Weighted cluster bounds for the spinless t–V model on a two-dimensional net with four-rings, 8-rings and four sites per cell at n = 1/2

Spinless fermions move on an infinite two-dimensional lattice with sites A, B, C and D in each cell. Each cell's bonds, with the far end's cell offset in brackets, are of two types:
  α: A–B, A–B(1,0)
  β: A–C, A–D, A–C(1,1), D–A(1,1)
Coordination numbers are 6 for A, and 2 for B, C and D.

  H = Σ_bonds [−t T_ij + V q_i q_j],

with T_ij = c†_i c_j + h.c. and q_i = n_i − ½. Here t = 1 and V = 0.5. There are n = 1/2 fermions per site, or 2 per cell, and e is the ground-state energy per site. How well do clusters of 2 to 14 sites bound e from below?

Bounds are rounded outwards (lower ones down, upper ones up), and a tiny safety margin can shift even round values. Unless stated otherwise, gaps and percentages come from the printed numbers.

Single bonds. First write H as a sum of two-site operators h.
  α, 2 per cell (1 = A, 2 = B): h = −T_12 + 0.5 q_1 q_2. With N = 0 to 2 fermions the lowest levels are 0.125, −1.125 and 0.125.
  β, 4 per cell (1 = A, 2 = C): the same h as α.
The minima add, so e ≥ [2 × (−1.125) + 4 × (−1.125)]/4 = −1.6875.

Upper bounds come from trial states. Uncorrelated sites, filled at random, have energy 0. A Hartree–Fock state in a tripled cell (densities that differ by up to 0.72 on equivalent sites) gives e ≤ −0.6197. Separate strips holding 11/12 of the bonds, in matrix-product states of bond dimension 50, give e ≤ −0.5927. A gap is the distance from a lower bound to −0.6197, relative to the energy 0.6197 gained over the uncorrelated sites.

Anderson's clusters. Averaging a ground state over the lattice's symmetries keeps its energy and gives equivalent terms equal means. The equivalent sites are C ~ D. So if a cluster operator h has the same total coefficient, for each type of term, as one cell of H, then 4e = ⟨h⟩, which is at least the lowest level λ of h over all sectors of particle number. Particle–hole symmetry makes a chemical potential unnecessary. A cluster's means refer to the lowest state of h, or to a mixture if there are several. The table gives the lower bound on e when each total is shared equally, and when the shares are optimized. Sites are named by position, so B10 is site B of cell (1,0).
row | sites | shape | bonds | largest sector | equal weights | optimized | gap | seconds
(a) | A00 B00 C00 | path | 1α 1β | 3 | −1.2340 | −1.2340 | 99% | <0.1
(b) | A00 B00 D00 C11 | star | 1α 2β | 6 | −0.9376 | −0.9376 | 51% | <0.1
(c) | A00 B00 D00 A11 | path | 1α 2β | 6 | −1.2340 | −1.1586 | 87% | <0.1
(d) | A00 B00 D00 A11 C11 | 4-ring, one dangling site | 1α 4β | 10 | −1.0130 | −0.9211 | 49% | <0.1
(e) | A00 B00 D00 A11 B11 C11 | 4-ring, two dangling sites | 2α 4β | 20 | −0.8757 | −0.8757 | 41% | <0.1
(f) | A00 D00 A01 A11 B11 C11 | 4-ring, two dangling sites | 2α 4β | 20 | −0.9131 | −0.8729 | 41% | 0.1
(g) | A00 D00 A11 B11 C11 D11 C22 | 4-ring, three dangling sites | 1α 6β | 35 | −0.9012 | −0.7669 | 24% | 0.1
(h) | A00 D00 A11 B11 C11 D11 A22 | 4-ring, three dangling sites | 1α 6β | 35 | −1.0574 | −0.8238 | 33% | 0.2
(i) | A00 D00 A11 B11 C11 D11 A22 C22 | two 4-rings, one dangling site | 1α 8β | 70 | −0.9886 | −0.7663 | 24% | 0.1
(j) | A00 D00 A11 B11 C11 D11 B21 C22 | 4-ring, four dangling sites | 2α 6β | 70 | −0.7595 | −0.6604 | 6.6% | 0.1
(k) | A00 D00 A11 B11 C11 D11 B21 A22 C22 | two 4-rings, two dangling sites | 2α 8β | 126 | −0.8279 | −0.6591 | 6.4% | 0.1
(l) | A00 D00 A10 B10 D10 A11 C11 A21 B21 C21 | two 4-rings, four 8-rings | 4α 8β | 252 | −0.8094 | −0.8094 | 31% | <0.1
(m) | A00 D00 A01 A11 B11 C11 D11 B21 A22 C22 | two 4-rings, three dangling sites | 3α 8β | 252 | −0.8700 | −0.6587 | 6.3% | 0.3
(n) | A00 D00 A10 B10 D10 A11 C11 D11 A21 B21 C21 C22 | two 4-rings, four 8-rings, two dangling sites | 4α 10β | 924 | −0.7984 | −0.7568 | 22% | 2
(o) | A00 D00 A11 B11 C11 D11 B21 A22 C22 D22 A33 C33 | three 4-rings, two dangling sites | 2α 12β | 924 | −0.8291 | −0.6591 | 6.4% | 1
(p) | A00 B00 D00 A01 D01 A11 B11 C11 D11 A12 C12 A22 B22 C22 | three 4-rings, four 8-rings, one dangling site | 5α 12β | 3432 | −0.8030 | −0.7533 | 22% | 7
(q) | A00 D00 A11 B11 C11 D11 B21 A22 B22 C22 D22 B32 A33 C33 | three 4-rings, four dangling sites | 4α 12β | 3432 | −0.7546 | −0.6488 | 4.7% | 4
With equal weights (d), (g), (h), (i), (k), (l), (m), (n), (o) and (p) each lose to some smaller cluster. Optimized, (j) with 8 sites beats every equal-weight row. At equal size, optimized (j) beats (i), (m) beats (l) and (q) beats (p) despite having fewer bonds.

Number the sites as listed, from 1. Row (c) has bonds α 12, β 13 34. Its optimized weights round to
  h = −2 T_12 − 3.05 T_13 − 0.95 T_34 + q_1 q_2 + 1.34 q_1 q_3 + 0.66 q_3 q_4.
With 0, 1, 2, … fermions the lowest levels are about 0.75, −3.99, −4.634, −3.99, 0.75. The proved minimum gives e ≥ −4.6342/4 ≥ −1.1586.

Row (d) has bonds α 12, β 13 15 34 45. Its optimized weights round to
  h = −2 T_12 − 3.42(T_13 + T_15)/2 − 0.58(T_34 + T_45)/2 + q_1 q_2 + 1.99(q_1 q_3 + q_1 q_5)/2 + 0.01(q_3 q_4 + q_4 q_5)/2.
The levels are about 0.75, −3.44, −3.684, −3.684, −3.44, 0.75. The proved minimum gives e ≥ −3.6843/4 ≥ −0.9211.

Row (f) has bonds α 35 45, β 12 16 24 46. Its optimized weights round to
  h = −0.59 T_35 − 1.41 T_45 − 1.51(T_12 + T_16)/2 − 2.49(T_24 + T_46)/2 + 0.22 q_3 q_5 + 0.78 q_4 q_5 − 0.54(q_1 q_2 + q_1 q_6)/2 + 2.54(q_2 q_4 + q_4 q_6)/2.
The levels are about 0.75, −2.75, −3.491, −3.491, −3.491, −2.75, 0.75. The proved minimum gives e ≥ −3.4915/4 ≥ −0.8729.

Row (k) has bonds α 34 37, β 12 15 23 35 36 39 68 89. In its certificate, h is the sum over rows of the coefficient times the average of the operators.
operators | equal share | mean at equal shares (uncertified) | optimized coefficient, rounded
T_ij on β bonds, total −4:
  T_12, T_15, T_68, T_89 | 1/2 | 0.67 | −0.1
  T_23, T_35, T_36, T_39 | 1/2 | 0.19 | −3.9
q_i q_j on β bonds, total 2:
  q_1 q_2, q_1 q_5, q_6 q_8, q_8 q_9 | 1/2 | −0.13 | −0.05
  q_2 q_3, q_3 q_5, q_3 q_6, q_3 q_9 | 1/2 | −0.04 | 2.05
The terms that leave no choice add −2(T_34 + T_37)/2 + (q_3 q_4 + q_3 q_7)/2.
The levels are about 0.75, −2.629, −2.637, −2.636, −2.600, −2.600, −2.636, −2.637, −2.629, 0.75. The proved minimum gives e ≥ −2.6371/4 ≥ −0.6593. A separate certificate, not shown, has less rounded coefficients, and its own minimum over all particle numbers gives −0.6591. Equal weights let ⟨T_12⟩ exceed ⟨T_23⟩ by 0.48, and the optimum brings both to about 0.39.

Reweighting (k) gains 0.1688, or 81% of its gap at equal weights. By the unrounded bounds of separate runs, reweighting only T_ij gives 84% of that gain and only q_i q_j gives 33%.

The gap 0.0394 of (k) splits among the terms of H by the difference of their uncertified means:
term | coefficient per site | mean in the bound | in the best trial state | part of the gap
T_ij on α bonds | −0.5 | 0.407 | 0.413 | −0.003
T_ij on β bonds | −1 | 0.393 | 0.371 | 0.022
q_i q_j on α bonds | 0.25 | −0.087 | −0.054 | 0.008
q_i q_j on β bonds | 0.5 | −0.082 | −0.058 | 0.012

Result: −0.6488 ≤ e ≤ −0.6197, a gap of 4.7%. The lower bound comes from row (q), by a separate certificate that is not shown.